A particle in an octomino

· A B C ·
· D · E F
G H · · ·

A to H are unit squares. Bound the lowest eigenvalue λ of the continuum −∇² in the lettered region, with ψ = 0 on its walls. Then bound the probabilities of some well-occupied squares.

Bounds, including those on probabilities, are rounded outwards (lower ones down, upper ones up). Gaps and the probabilities' ranges come from the printed bounds.

Enlarging the region lowers λ, so the enclosing 5×3 box gives λ ≥ π²(1/25 + 1/9) ≥ 1.491. Rounding it into a disc of the same area 8 also lowers it (Faber–Krahn), so λ ≥ 2.4048²π/8 ≥ 2.271. Along a wall-to-wall chord of length ℓ, the kinetic energy is at least π²/ℓ² per unit probability. Summed over the axis-parallel chords through a point, 1/ℓ² is 1/9 + 1/9 = 2/9 in A; 1/9 + 1/4 = 13/36 in C and H; 1/4 + 1/4 = 1/2 in E; 1/9 + 1 = 10/9 in B and D; 1/4 + 1 = 5/4 in F and G. So λ ≥ 2π²/9 ≥ 2.193.

The inscribed 3×1 rectangle ABC gives λ ≤ 10π²/9 ≤ 10.97. A better trial state mixes the normalized ground states of four rectangles, each extended by zero: u₁ on ABC (3×1, level 10.97), u₂ on ADH (1×3, level 10.97), u₃ on CE (1×2, level 12.34) and u₄ on GH (2×1, level 12.34). Where they overlap, (∫uᵢuⱼ, ∫∇uᵢ·∇uⱼ) is (0.128, 0.282) for u₁u₂; (0.214, 0.767) for u₁u₃ and u₂u₄. These are rounded to the safe side, and ψ = 5u₁ + 5u₂ + 2u₃ + 2u₄ has ∫ψ² ≥ 72.96 and ∫|∇ψ|² ≤ 692, so λ ≤ 9.485.

Hersch's method gives each shared edge its own number p, and adds p∫ψ² over that edge to the energy on one side and −p∫ψ² on the other, which changes nothing in total. Each square then separates into intervals with these Robin coefficients at their ends (∞ at walls), and λ is at least the lowest square's level. The table gives each interval's two coefficients and its ground state, with rounded constants and coordinates measured within the square, and adds up the exact levels, each rounded down.

square | x ends: ground state | y ends: ground state | level ≥
A | (∞, 0.1): sin(1.63x) | (1.5, ∞): sin(2.17(1−y)) | 2.66 + 4.72 = 7.38
B | (−0.1, −1.4): cosh(1.55x − 0.065) | (∞, ∞): sin(πy) | −2.41 + 9.86 = 7.45
C | (1.4, ∞): sin(2.15(1−x)) | (0.1, ∞): sin(1.63(1−y)) | 4.61 + 2.66 = 7.27
D | (∞, ∞): sin(πx) | (0.1, −1.5): cosh(1.61y + 0.062) | 9.86 − 2.60 = 7.26
E | (∞, 1.7): sin(2.22x) | (∞, −0.1): sin(1.50y) | 4.94 + 2.26 = 7.20
F | (−1.7, ∞): sinh(1.55(1−x)) | (∞, ∞): sin(πy) | −2.42 + 9.86 = 7.44
G | (∞, −1.7): sinh(1.55x) | (∞, ∞): sin(πy) | −2.42 + 9.86 = 7.44
H | (1.7, ∞): sin(2.22(1−x)) | (∞, −0.1): sin(1.50y) | 4.94 + 2.26 = 7.20

Hence λ ≥ 7.20, set by E and H. Subdividing tightens this. Each row below uses the optimal p on its grid for the lower bound, and Rayleigh–Ritz with piecewise biquadratic functions for the upper one. Graded parts grow as 1:3:5:… from both ends.

parts per side | numbers p | functions | lower | upper | gap/upper | time
1 | 7 | 15 | 7.30 | 8.77 | 17% | 5 ms
2 equal | 46 | 93 | 7.80 | 8.62 | 9.5% | 10 ms
4 equal | 220 | 441 | 8.17 | 8.54 | 4.3% | 30 ms
8 equal | 952 | 1905 | 8.35 | 8.52 | 2.0% | 80 ms
8 graded | 952 | 1905 | 8.416 | 8.499 | 0.98% | 80 ms
16 graded | 3952 | 7905 | 8.473 | 8.497 | 0.28% | 0.4 s

The certificate's 7.20 closes 79% of the gap between Faber–Krahn's 2.271 and the upper bound 8.497.

Add a potential ±v where the ground state has probability P. As a trial state it gives λ(±v) ≤ λ ± vP, so with λ ≤ 8.497, Hersch's lower bounds on λ(+v) and λ(−v) confine P.

place | v | λ(+v) ≥ | λ(−v) ≥ | proved range of P | best trial state
C | 1 | 8.735 | 8.059 | 23.8% to 43.8% | 34.5%
E | 1 | 8.677 | 8.095 | 18.0% to 40.2% | 29.1%
B | 1 | 8.597 | 8.258 | 10.0% to 23.9% | 16.7%
A | 2 | 8.536 | 7.936 | 1.9% to 28.1% | 8.7%